A sum of squares for free fermions on an infinite comb

The c are fermion operators, and n = c†c. The number of particles is free. H is the sum of h over all shifts of the site numbers by multiples of 2. Enclose the ground-state energy per cell, e₀, for
  (a) h = 2n₁ − 2n₂ − (c†₁c₂ + c†₁c₃ + h.c.)
  (b) h = −n₁ − n₂ − (c†₁c₂ + c†₁c₃ + h.c.)

Bounds are rounded outwards (lower ones down, upper ones up). Percentages come from the rounded numbers as printed.

(a) The aim is to write the energy as a constant plus squares A†A, whose means cannot be negative. H is unchanged by complex conjugation and shifts. Average the ground state over the group that these generate, and write ≃ between operators that then have equal means. Then h ≃ 2n₁ − 2n₂ − 2c†₁c₂ − 2c†₁c₃. Take
  A₁ = 5c₁ − 9c₃ + 2c₄
    A₁†A₁ = 25n₁ + 81n₃ + 4n₄ − (45c†₁c₃ − 10c†₁c₄ + 18c†₃c₄ + h.c.) ≃ 106n₁ + 4n₂ − 36c†₁c₂ − 90c†₁c₃ + 20c†₁c₄
  A₂ = c†₁ + 3c†₃ + 10c†₄
    A₂†A₂ = 110 − n₁ − 9n₃ − 100n₄ − (3c†₁c₃ + 10c†₁c₄ + 30c†₃c₄ + h.c.) ≃ 110 − 10n₁ − 100n₂ − 60c†₁c₂ − 6c†₁c₃ − 20c†₁c₄
Let W = A₁†A₁ + A₂†A₂, and compare it with the energy term by term:
operator | coefficient in W | in 48h
c†₁c₂ | −36 − 60 = −96 | −96
c†₁c₃ | −90 − 6 = −96 | −96
n₁ | 106 − 10 = 96 | 96
n₂ | 4 − 100 = −96 | −96
c†₁c₄ | 20 − 20 = 0 | 0
1 | 110 | 0
So 48h ≃ W − 110. As ⟨W⟩ ≥ 0, e₀ ≥ −55/24 ≥ −2.2917.

For an upper bound, take the state (unnormalized; a ket lists its sites' occupations, and its own creation operators stand in the order of those sites), repeated every two sites:
  |10⟩ + 4|01⟩ on sites 1 and 2, with ⟨c†₁c₂⟩ = 4/17, ⟨n₁⟩ = 1/17, ⟨n₂⟩ = 16/17
The blocks are created one after another. Between two of them, hopping has mean 0, and densities are independent. This gives −2·(4/17) = −8/17 from the hopping and 2·(1/17) − 2·(16/17) = −30/17 from the site terms. So ⟨h⟩ = −38/17 ≤ −2.2352.

Hence −2.2917 ≤ e₀ ≤ −2.2352, a gap of 12% of the energy that the trial state gains by hopping (0.471). A ring of 12 sites gives −2.261 (uncertified).

(b) Average as before. Then h ≃ −n₁ − n₂ − 2c†₁c₂ − 2c†₁c₃. Take
  A₁ = 6c₁ − 2c₂ − 5c₃ + 3c₄ + 4c₅
    A₁†A₁ = 36n₁ + 4n₂ + 25n₃ + 9n₄ + 16n₅ − (12c†₁c₂ + 30c†₁c₃ − 18c†₁c₄ − 24c†₁c₅ − 10c†₂c₃ + 6c†₂c₄ + 8c†₂c₅ + 15c†₃c₄ + 20c†₃c₅ − 12c†₄c₅ + h.c.) ≃ 77n₁ + 13n₂ − 54c†₁c₂ − 100c†₁c₃ + 36c†₁c₄ + 48c†₁c₅ + 44c†₂c₃ − 12c†₂c₄ − 16c†₂c₅
  A₂ = 6c†₁ + 9c†₂ + c†₃
    A₂†A₂ = 118 − 36n₁ − 81n₂ − n₃ − (54c†₁c₂ + 6c†₁c₃ + 9c†₂c₃ + h.c.) ≃ 118 − 37n₁ − 81n₂ − 108c†₁c₂ − 12c†₁c₃ − 18c†₂c₃
  A₃ = 3c†₁ − c†₂ + 8c†₃ + 3c†₄ + 4c†₅
    A₃†A₃ = 99 − 9n₁ − n₂ − 64n₃ − 9n₄ − 16n₅ + (3c†₁c₂ − 24c†₁c₃ − 9c†₁c₄ − 12c†₁c₅ + 8c†₂c₃ + 3c†₂c₄ + 4c†₂c₅ − 24c†₃c₄ − 32c†₃c₅ − 12c†₄c₅ + h.c.) ≃ 99 − 89n₁ − 10n₂ − 42c†₁c₂ − 112c†₁c₃ − 18c†₁c₄ − 24c†₁c₅ − 8c†₂c₃ + 6c†₂c₄ + 8c†₂c₅
Let W = A₁†A₁ + 2A₂†A₂ + 2A₃†A₃:
operator | in W | in 180h
c†₁c₂ | −54 + 2·(−108) + 2·(−42) = −354 | −360
c†₁c₃ | −100 + 2·(−12) + 2·(−112) = −348 | −360
n₁ | 77 + 2·(−37) + 2·(−89) = −175 | −180
n₂ | 13 + 2·(−81) + 2·(−10) = −169 | −180
c†₁c₄ | 36 + 2·(−18) = 0 | 0
c†₁c₅ | 48 + 2·(−24) = 0 | 0
c†₂c₃ | 44 + 2·(−18) + 2·(−8) = −8 | 0
c†₂c₄ | −12 + 2·6 = 0 | 0
c†₂c₅ | −16 + 2·8 = 0 | 0
1 | 2·118 + 2·99 = 434 | 0
So 180h ≃ W − 434 − 5n₁ − 11n₂ − 6c†₁c₂ − 12c†₁c₃ + 8c†₂c₃. As ⟨W⟩ ≥ 0 and products of n's have means in [0, 1] and the other terms in [−½, ½], e₀ ≥ (−434 − 5 − 11 − 3 − 6 − 4)/180 = −463/180 ≥ −2.5723.

For an upper bound, take the state, repeated every four sites:
  2|1110⟩ + 3|1101⟩ − 2|1011⟩ − 3|0111⟩ on sites 1, 2, 3 and 4, with ⟨c†₁c₂⟩ = ⟨c†₃c₄⟩ = 3/13, ⟨c†₁c₃⟩ = 9/26, ⟨n₁⟩ = ⟨n₃⟩ = 17/26, ⟨n₂⟩ = ⟨n₄⟩ = 11/13
For two cells, this gives −4·(3/13) − 2·(9/26) = −21/13 from the hopping and −2·(17/26) − 2·(11/13) = −3 from the site terms. So per cell ⟨h⟩ = −30/13 ≤ −2.3076.

Hence −2.5723 ≤ e₀ ≤ −2.3076, a gap of 33% of the energy that the trial state gains by hopping (0.808 per cell). A ring of 12 sites gives −2.442.